Three lower bounds compared for a Coulomb-plus-quadratic potential in three dimensions

(a) A particle in three dimensions has H = −∇² + V with V = 2r² − 2/r (ħ²/2m = 1). E₀ is its lowest energy. Bound E₀ by a solvable potential, by a factorization and by Temple's inequality.
(b) E₀ is its lowest energy with angular momentum ℓ = 2. The rest is as in (a).

Bounds are rounded outwards (lower ones down, upper ones up), and energy variances are rounded up. Gaps, percentages and ratios of misses come from the rounded numbers as printed.

(a) The ground state has no node, so work among radial states. Here ∇²ψ = ψ″ + 2ψ′/r, with weight r².

The Coulomb potential V₀ = −3/r has levels eₙ = −9/(4(n + 1)²). Since
  r(V − V₀ − 19/8) = 2r³ − 19r/8 + 1 = (r − 5/8)²(2r + 39/16) + (1/16)(r − 7/8)² ≥ 0
min–max gives E₀ ≥ −9/4 + 19/8 = 1/8.

For real W(r), integrating ‖ψ′ + Wψ‖² by parts gives H = A†A + U, with A = d/dr + W and U = V + div W − W², where div W = W′ + 2W/r (it is enough to treat ψ that vanish near r = 0). As A†A ≥ 0, E₀ ≥ inf U, and a number lies under U if the difference can be written with no negative term. With W = kr + b + a/r, U = (2 − k²)r² − 2bkr − 2ak − b² + 3k + (−2ab + 2b − 2)/r + (a − a²)/r², and inf U is largest near a = 0.0279, b = 0.856 and k = 1.08. For W = 11r/10 + 17/20 + 3/(100r),
  div W = 33/10 + 17/(10r) + 3/(100r²) and W² = 121r²/100 + 187r/100 + 1577/2000 + 51/(1000r) + 9/(10000r²)
  U = 79r²/100 − 187r/100 + 5023/2000 − 351/(1000r) + 291/(10000r²)
  r²(U − 277/250) = 79r⁴/100 − 187r³/100 + 2807r²/2000 − 351r/1000 + 291/10000 = (r − 1)²[(79/100)(r − 29/158)² + 797/632000] + (9/1600)(r − 7/15)² ≥ 0
so E₀ ≥ 277/250 = 1.108.

Let E₁ be the next level in this sector. The Coulomb potential V₀ = −8/r has levels eₙ = −16/(n + 1)². Since
  r(V − V₀ − 47/6) = 2r³ − 47r/6 + 6 = (r − 7/6)²(2r + 11/3) + (r − 1)² + 1/108 ≥ 0
min–max gives E₁ ≥ −4 + 47/6 = 23/6. If E₁ ≥ ρ, then (H − E₀)(H − ρ) ≥ 0, so a state of mean energy η < ρ and variance σ² gives Temple's bounds η − σ²/(ρ − η) ≤ E₀ ≤ η.

For ψ = (1 + 3r/2)φ with φ = e^(−5r/2), (H − 1)ψ = (3r³ + 2r² − 87r/8 + 19/4)φ. Averaging over the normalized φ², ⟨rⁿ⁺¹⟩/⟨rⁿ⟩ = (n + 3)/5, so ⟨r⟩ = 3/5, ⟨r²⟩ = 12/25, ⟨r³⟩ = 12/25, ⟨r⁴⟩ = 72/125, ⟨r⁵⟩ = 504/625 and ⟨r⁶⟩ = 4032/3125. Then
  ‖ψ‖² = ⟨9r²/4 + 3r + 1⟩ = 27/25 + 9/5 + 1 = 97/25
  (ψ, (H − 1)ψ) = ⟨9r⁴/2 + 6r³ − 229r²/16 − 15r/4 + 19/4⟩ = 324/125 + 72/25 − 687/100 − 9/4 + 19/4 = 551/500
  ‖(H − 1)ψ‖² = ⟨9r⁶ + 12r⁵ − 245r⁴/4 − 15r³ + 8785r²/64 − 1653r/16 + 361/16⟩ = 36288/3125 + 6048/625 − 882/25 − 36/5 + 5271/80 − 4959/80 + 361/16 = 263573/50000
so η = 1 + (551/500)/(97/25) = 2491/1940 and σ² = (263573/50000)/(97/25) − (551/1940)² < 1.28. Thus E₀ ≥ 2491/1940 − 1.28/(23/6 − 2491/1940) > 0.781.

So 1.108 ≤ E₀ ≤ 1.285, a gap of 5.5% of the kinetic energy (3.21). Numerically (uncertified) E₀ ≈ 1.1875. On the same scale the lower bounds 0.125, 1.108 and 0.781 miss it by 33%, 2.5% and 13%, and the upper by 3.0%. Here the factorization comes 0.4065/0.0795 ≈ 5.1 times closer than Temple's inequality.

(b) Writing ψ = r²Yf(r), with Y a spherical harmonic, makes f a radial function in 7 dimensions, with ∇²f = f″ + 6f′/r and weight r⁶.

The isotonic potential V₀ = 19881r²/10000 − 2079/(1600r²) has levels eₙ = (141/100)(4n + 129/20). Since
  r²(V − V₀ + 19/25) = 119r⁴/10000 + 19r²/25 − 2r + 2079/1600 = r(r − 4/3)²(119r/10000 + 119/3750) + (1544/1875)(r − 5/4)² + 38r/16875 + 61/4800 ≥ 0
min–max gives E₀ ≥ 18189/2000 − 19/25 = 16669/2000.

For real W(r), integrating ‖f′ + Wf‖² by parts gives H = A†A + U, with A = d/dr + W and U = V + div W − W², where div W = W′ + 6W/r (it is enough to treat f that vanish near r = 0). With W = br + a, U = (2 − b²)r² − 2abr + 7b − a² + (6a − 2)/r, and inf U is largest near a = 0.333 and b = 1.31. For W = 13r/10 + 1/3,
  div W = 91/10 + 2/r and W² = 169r²/100 + 13r/15 + 1/9
  U = 31r²/100 − 13r/15 + 809/90
  U − 419/50 = 31r²/100 − 13r/15 + 137/225 = (31/100)(r − 130/93)² + 22/6975 ≥ 0
so E₀ ≥ 419/50 = 8.38.

The isotonic potential V₀ = 49r²/25 − 141/(100r²) has levels eₙ = (7/5)(4n + 32/5). Since
  r²(V − V₀ + 3/4) = r⁴/25 + 3r²/4 − 2r + 141/100 = (100/141)(r − 141/100)² + r⁴/25 + 23r²/564 ≥ 0
min–max gives E₁ ≥ 364/25 − 3/4 = 1381/100 > 27/2.

For f = φ = r^(5/2) e^(−4r), (H + 16)f = (2r² + 42/r − 75/(4r²))φ. Averaging over the normalized φ², ⟨rⁿ⁺¹⟩/⟨rⁿ⟩ = (n + 12)/8, so ⟨1/r⁴⟩ = 256/495, ⟨1/r³⟩ = 256/495, ⟨1/r²⟩ = 32/55, ⟨1/r⟩ = 8/11, ⟨r⟩ = 3/2, ⟨r²⟩ = 39/16 and ⟨r⁴⟩ = 4095/512. Then
  (f, (H + 16)f) = ⟨2r² + 42/r − 75/(4r²)⟩ = 39/8 + 336/11 − 120/11 = 2157/88
  ‖(H + 16)f‖² = ⟨4r⁴ + 168r − 75 + 1764/r² − 1575/r³ + 5625/(16r⁴)⟩ = 4095/128 + 252 − 75 + 56448/55 − 8960/11 + 2000/11 = 385659/640
so η = −16 + 2157/88 = 749/88 and σ² = 385659/640 − (2157/88)² < 1.79. Thus E₀ ≥ 749/88 − 1.79/(27/2 − 749/88) > 8.152.

So 8.380 ≤ E₀ ≤ 8.512, a gap of 2.5% of the kinetic energy (5.34). Numerically (uncertified) E₀ ≈ 8.4365. On the same scale the lower bounds 8.334, 8.380 and 8.152 miss it by 1.9%, 1.1% and 5.3%, and the upper by 1.4%. Here the factorization comes 0.1025/0.0565 ≈ 1.8 times closer than the solvable potential.